Is there a gap in a qubit chain with the moves 001 ↔ 010 and 101 ↔ 110?

Each site of an infinite chain has the states |0⟩, |1⟩, and H = Σhᵢ, where hᵢ acts on 3 consecutive sites as P₁ + P₂, with orthogonal projectors on
P₁: |001⟩ − 2|010⟩
P₂: |101⟩ − 2|110⟩
Bound Δ, the infimum of the positive spectrum over all finite defects and domain walls between zero-energy states.

All bounds are rounded outwards (lower ones down, upper ones up). The percentage after “at least” comes from the printed bounds, and is rounded down.

The moves conserve the count N(1). Up to period 3, the repeating patterns on which no term acts are 0 and 1.

Upper bounds. H maps a finite defect in such patterns only to other shapes and positions of it, and any positive level among these is at least Δ (z is the Bloch phase per step, tried at ±1). A search of hundreds of defects for low levels gave this example:
- …000 1 000… only hops, in steps of 1. On it 5H = 5 − 2z − 2z⁻¹. At z = 1 this is 1/5.

On 4 sites, h₁+h₂ splits the strings on which it acts into connected classes:
0001 0010 0100 (and 3 more with this spectrum): [[1,−2,0], [−2,5,−2], [0,−2,4]]/5, eigenvalues 0, 3/5, 7/5

On 5 sites, h₁+h₂+h₃ has these classes:
00001 00010 00100 01000 (and 3 more with this spectrum): [[1,−2,0,0], [−2,5,−2,0], [0,−2,5,−2], [0,0,−2,4]]/5, characteristic polynomial x(x − 1)(25x² − 50x + 17), eigenvalues 0, (5 − 2√2)/5, 1, (5 + 2√2)/5
00011 00101 00110 01001 01010 01100 (and 1 more with this spectrum): [[1,−2,0,0,0,0], [−2,6,−2,−2,0,0], [0,−2,5,0,−2,0], [0,−2,0,5,−2,0], [0,0,−2,−2,9,−2], [0,0,0,0,−2,4]]/5, characteristic polynomial x(x − 1)(25x² − 50x + 17)(25x² − 75x + 42), eigenvalues 0, (5 − 2√2)/5, (15 − √57)/10, 1, (5 + 2√2)/5, …

Lower bounds. Let εₘ be the least nonzero level of m consecutive terms with open ends. Terms more than 2 apart commute, so their products are ≥ 0, and ‖h‖ ≤ 1. Squaring the block and adding its translates, as Knabe did, then gives Δ ≥ (mεₘ − 2²)/(m − 2), which no length below makes positive. A semidefinite program also finds a γ for which H² − γH splits into positive m-term pieces and positive distant products, so Δ ≥ γ.
m | largest matrix | εₘ ≥ | in the class of | unknowns in the program | γ | seconds
3 | 6 | 0.4343 | 00001 | 12 | 0.199999 | 0.04
4 | 10 | 0.3527 | 000001 | – | not run | <0.01
5 | 20 | 0.3071 | 0000001 | – | not run | <0.01
6 | 35 | 0.2792 | 00000001 | – | not run | 0.01
7 | 70 | 0.2608 | 000000001 | – | not run | 0.02
8 | 126 | 0.2482 | 0000000001 | – | not run | 0.06
9 | 252 | 0.2391 | 00000000001 | – | not run | 0.2

A short certificate, checked exactly, is M = (1/2){h₁,h₂} + (1/2){h₂,h₃} + {h₁,h₃} + (1/5)h₁ + (2/5)h₂ + (1/5)h₃ ≥ 0, with h² = h. The anticommutators have total weight 1 at each distance up to 2, as in H², and farther terms commute and have products ≥ 0. So the translates of M add up to at most H² − (1/5)H, and Δ ≥ 1/5. On each class of connected states on which a term acts, M is
00001 00010 00100 01000 (and 3 more with this spectrum): [[1,−3,2,0], [−3,10,−9,2], [2,−9,13,−6], [0,2,−6,4]]/25, eigenvalues 0 (×2), 1/5, 23/25
00011 00101 00110 01001 01010 01100 (and 1 more with this spectrum): [[2,−6,2,2,0,0], [−6,20,−10,−10,8,0], [2,−10,13,8,−19,2], [2,−10,8,13,−19,2], [0,8,−19,−19,50,−12], [0,0,2,2,−12,8]]/25, characteristic polynomial x²(5x − 1)(25x − 23)(125x² − 390x + 84), eigenvalues 0 (×2), 1/5, (39 − √1101)/25, 23/25, (39 + √1101)/25

The certificate meets the defect's level, so Δ = 1/5 exactly. The level ε₉ exceeds Δ by at least 19%.